A sum of squares for the XYZ model on a triangle

Each site has a spin ½ with Pauli matrices X, Y, Z, and a string is a product of these. Enclose the lowest eigenvalue E₀ of
  (a) H = −X₁X₂ − X₁X₃ − X₂X₃ + Y₁Y₂ + Y₁Y₃ + Y₂Y₃ + 4Z₁Z₂ + 4Z₁Z₃ + 4Z₂Z₃
  (b) H = −3X₁X₂ − 3X₁X₃ − 3X₂X₃ − Y₁Y₂ − Y₁Y₃ − Y₂Y₃ + 2Z₁Z₂ + 2Z₁Z₃ + 2Z₂Z₃
  (c) H = −2X₁X₂ − 2X₁X₃ − 2X₂X₃ + 3Y₁Y₂ + 3Y₁Y₃ + 3Y₂Y₃ + 2Z₁Z₂ + 2Z₁Z₃ + 2Z₂Z₃

Bounds are rounded outwards (lower ones down, upper ones up). Percentages come from the rounded numbers as printed.

(a) Giving each term its own lowest eigenvalue, E₀ ≥ −18. The aim is to write the energy as a constant plus squares A†A, whose means cannot be negative. H is unchanged by the site permutations (1 2 3) and (1 2). Average the ground state over the group that these generate, and write ≃ between operators that then have equal means. Then H ≃ −3X₁X₂ + 3Y₁Y₂ + 12Z₁Z₂. In A†A, two strings with real coefficients leave a cross term only if they commute, and a relative factor i reverses that. Take
  A₁ = 9 − 5X₁X₂ + 5Y₁Y₂ + 9Z₁Z₂ + 6Z₁Z₃ + 6Z₂Z₃
    A₁² = 284 − 180X₁X₂ + 180Y₁Y₂ + 284Z₁Z₂ + 216Z₁Z₃ + 216Z₂Z₃ ≃ 284 − 180X₁X₂ + 180Y₁Y₂ + 716Z₁Z₂
Let W = A₁², and compare it with the energy term by term:
operator | coefficient in W | in 60H
X₁X₂ | −180 | −180
Y₁Y₂ | 180 | 180
Z₁Z₂ | 716 | 720
1 | 284 | 0
So 60H ≃ W − 284 + 4Z₁Z₂. As ⟨W⟩ ≥ 0 and no string's mean exceeds 1 in size, E₀ ≥ (−284 − 4)/60 = −24/5 = −4.8.

For an upper bound, take the state (unnormalized, with Z = 1 on ↑):
  |↑↑↑⟩ − 5|↑↑↓⟩ − 5|↑↓↑⟩ + 3|↑↓↓⟩ − 5|↓↑↑⟩ + 3|↓↑↓⟩ + 3|↓↓↑⟩ − 2|↓↓↓⟩ on sites 1, 2 and 3, with ⟨X₁X₂⟩ = ⟨X₁X₃⟩ = ⟨X₂X₃⟩ = 94/107, ⟨Y₁Y₂⟩ = ⟨Y₁Y₃⟩ = ⟨Y₂Y₃⟩ = 42/107, ⟨Z₁Z₂⟩ = ⟨Z₁Z₃⟩ = ⟨Z₂Z₃⟩ = −29/107
This gives ⟨H⟩ = −94/107 − 94/107 − 94/107 + 42/107 + 42/107 + 42/107 + 4·(−29/107) + 4·(−29/107) + 4·(−29/107) = −504/107 ≤ −4.7102.

Hence −4.8 ≤ E₀ ≤ −4.7102, a gap of 1.9% of the trial energy's depth below the spectrum's mean (at 0). Numerically (uncertified) E₀ ≈ −4.7178, so the lower bound has 92% of the slack.

(b) Term by term, E₀ ≥ −18. Average as before. Then H ≃ −9X₁X₂ − 3Y₁Y₂ + 6Z₁Z₂. Take
  A₁ = 2X₁Y₂ − 3Y₁X₃ + 3Y₂X₃ − 9X₁Y₃ + 9X₂Y₃
    A₁² = 184 + 12X₁X₃ − 36Y₂Y₃ − 18Y₁Y₂ + 54Z₁Z₃ + 54Z₂Z₃ − 162X₁X₂ ≃ 184 − 150X₁X₂ − 54Y₁Y₂ + 108Z₁Z₂
Let W = A₁²:
operator | in W | in 18H
X₁X₂ | −150 | −162
Y₁Y₂ | −54 | −54
Z₁Z₂ | 108 | 108
1 | 184 | 0
So 18H ≃ W − 184 − 12X₁X₂. Thus E₀ ≥ (−184 − 12)/18 = −98/9 ≥ −10.8889.

For an upper bound, take the state:
  |↑↑↑⟩ − 5|↑↑↓⟩ − 5|↑↓↑⟩ + 3|↑↓↓⟩ − 5|↓↑↑⟩ + 3|↓↑↓⟩ + 3|↓↓↑⟩ − 2|↓↓↓⟩ on sites 1, 2 and 3, with ⟨X₁X₂⟩ = ⟨X₁X₃⟩ = ⟨X₂X₃⟩ = 94/107, ⟨Y₁Y₂⟩ = ⟨Y₁Y₃⟩ = ⟨Y₂Y₃⟩ = 42/107, ⟨Z₁Z₂⟩ = ⟨Z₁Z₃⟩ = ⟨Z₂Z₃⟩ = −29/107
This gives ⟨H⟩ = −3·(94/107) − 3·(94/107) − 3·(94/107) − 42/107 − 42/107 − 42/107 + 2·(−29/107) + 2·(−29/107) + 2·(−29/107) = −1146/107 ≤ −10.7102.

Hence −10.8889 ≤ E₀ ≤ −10.7102, a gap of 1.7% of the trial energy's depth below the spectrum's mean (at 0). Numerically E₀ ≈ −10.7178, so the lower bound has 96% of the slack.

(c) Term by term, E₀ ≥ −21. Average as before. Then H ≃ −6X₁X₂ + 9Y₁Y₂ + 6Z₁Z₂. Take
  A₁ = 3 − 4X₂X₃ + Y₁Y₂ + 3Z₁Z₃ + 3Z₂Z₃ − 3iY₁X₂Z₃ − 3iX₁Y₂Z₃
    A₁†A₁ = 62 − 24X₂X₃ + 42Y₁Y₂ + 12Z₁Z₃ + 12Z₂Z₃ + 24Y₂Y₃ + 24Y₁Y₃ + 36Z₁Z₂ − 36X₁X₂ ≃ 62 − 60X₁X₂ + 90Y₁Y₂ + 60Z₁Z₂
Let W = A₁†A₁:
operator | in W | in 10H
X₁X₂ | −60 | −60
Y₁Y₂ | 90 | 90
Z₁Z₂ | 60 | 60
1 | 62 | 0
So 10H ≃ W − 62. As ⟨W⟩ ≥ 0, E₀ ≥ −31/5 = −6.2.

For an upper bound, take the state:
  |↑↑↑⟩ + 4|↑↑↓⟩ + 4|↑↓↑⟩ + |↑↓↓⟩ + 4|↓↑↑⟩ + |↓↑↓⟩ + |↓↓↑⟩ + 5|↓↓↓⟩ on sites 1, 2 and 3, with ⟨X₁X₂⟩ = ⟨X₁X₃⟩ = ⟨X₂X₃⟩ = 76/77, ⟨Y₁Y₂⟩ = ⟨Y₁Y₃⟩ = ⟨Y₂Y₃⟩ = −8/77, ⟨Z₁Z₂⟩ = ⟨Z₁Z₃⟩ = ⟨Z₂Z₃⟩ = 9/77
This gives ⟨H⟩ = −2·(76/77) − 2·(76/77) − 2·(76/77) + 3·(−8/77) + 3·(−8/77) + 3·(−8/77) + 2·(9/77) + 2·(9/77) + 2·(9/77) = −474/77 ≤ −6.1558.

Hence −6.2 ≤ E₀ ≤ −6.1558, a gap of 0.72% of the trial energy's depth below the spectrum's mean (at 0). Numerically E₀ ≈ −6.1652, so the lower bound has 79% of the slack.